Two unequal rooms joined by two doors

The hard box 0 < x < 8, 0 < y < 4 has a thin hard wall at x = 7, open for 0 < y < 1 and 2 < y < 3. Bound the lowest levels of the continuum −∇².

Bounds, including those on the lowest level's shift, are rounded outwards (lower ones down, upper ones up). Gaps, percentages and the shift come from the printed numbers.

Without the wall, the first levels are 5π²/64 = 0.7711 and π²/8 = 1.234. With the doors shut, the first is 65π²/784 = 0.8182708. At energy E, the mode sin qy with q = mπ/4 has κ = √(q² − E), and with unit value at the wall and zero at both ends, its slope drops there by D = κ(coth 7κ + coth κ).

Weinstein's method lowers the levels by relaxing ψ = 0 on the wall to the single condition ∫gψ dy = 0. Take g = 7 on (1, 1.25), 6 on (1.25, 1.75), 12 on (1.75, 2), 10 on (3, 3.25) and 2 on (3.25, 4), so that G = ∫g sin qy dy = [7 cos(q) − cos(5q/4) + 6 cos(7q/4) − 12 cos(2q) + 10 cos(3q) − 8 cos(13q/4) − 2 cos(4q)]/q. At E = 0.811:

m | κ | D | G | G²/D ≤
1 | 0.440624i | −6.757 | 9.0978 | −12.24
2 | 1.287 | 2.786 | 1.132 | 0.46
3 | 2.177 | 4.411 | 0.088 | 0.01
4 | 3.0098 | 6.034 | −6.491 | 6.99
5 | 3.822 | 7.648 | 0.272 | 0.01
6 | 4.6255 | 9.252 | 3.007 | 0.98
7 | 5.424 | 10.85 | −2.052 | 0.39
8 | 6.218 | 12.44 | 0.477 | 0.02
9 | 7.011 | 14.02 | 1.562 | 0.18
10 | 7.802 | 15.60 | 0.742 | 0.04

The later terms add at most 1.72, for a total of at most −1.44. A negative total means that the constraint removes the one level below E, so λ₁ ≥ 0.811. From above, let ψ solve −∇²ψ = Eψ in each room. Across the doors it is piecewise linear, with 0 at the ends and 1 at 0.5 and 3 at 2.5. Its transform is F = [4 sin(q/2) − 2 sin(q) − 6 sin(2q) + 12 sin(5q/2) − 6 sin(3q)]/q². At E = 0.815:

m | κ | D | F | F²D ≤
1 | 0.44514i | −16.443 | 1.5570 | −39.86
2 | 1.2855 | 2.784 | −0.671 | 1.26
3 | 2.1764 | 4.410 | −0.100 | 0.05
4 | 3.009 | 6.033 | 1.621 | 15.86
5 | 3.8218 | 7.647 | −0.080 | 0.05
6 | 4.625 | 9.251 | −0.4349 | 1.75
7 | 5.423 | 10.85 | 0.803 | 7.00
9 | 7.011 | 14.02 | −0.4858 | 3.31
10 | 7.802 | 15.60 | 0.157 | 0.39
11 | 8.592 | 17.18 | 0.017 | 0.01

The modes that the table skips have F = 0. The later terms add at most 1.45, for a total of at most −8.73. This has the sign of ∫|∇ψ|² − Eψ², so λ₁ ≤ 0.815. With several functions of each kind the sums become matrices, whose negative eigenvalues count the levels. The first row below starts afresh, with a constant g on each piece of wall and a single hat function in each door, and later rows subdivide these, most finely near the wall's tips.

functions g, ψ | λ₁ | λ₂ | λ₃ | λ₄ | λ₁'s gap/shift | time
2, 2 | 0.8101 to 0.8142 | 1.387 to 1.406 | 2.338 to 2.388 | 2.655 to 2.665 | 71% | 0.1 s
7, 5 | 0.8118 to 0.8133 | 1.395 to 1.402 | 2.362 to 2.378 | 2.661 to 2.664 | 26% | 0.1 s
14, 12 | 0.81227 to 0.81263 | 1.397 to 1.399 | 2.367 to 2.372 | 2.662 to 2.663 | 6.2% | 0.2 s
31, 29 | 0.812432 to 0.812461 | 1.398 to 1.399 | 2.369 to 2.370 | 2.662 to 2.663 | 0.50% | 0.4 s

The shift of λ₁ from the shut room is 0.005809 to 0.005839, and the table divides by the first. That is 12% of what removing the wall would give, with 50% of it open.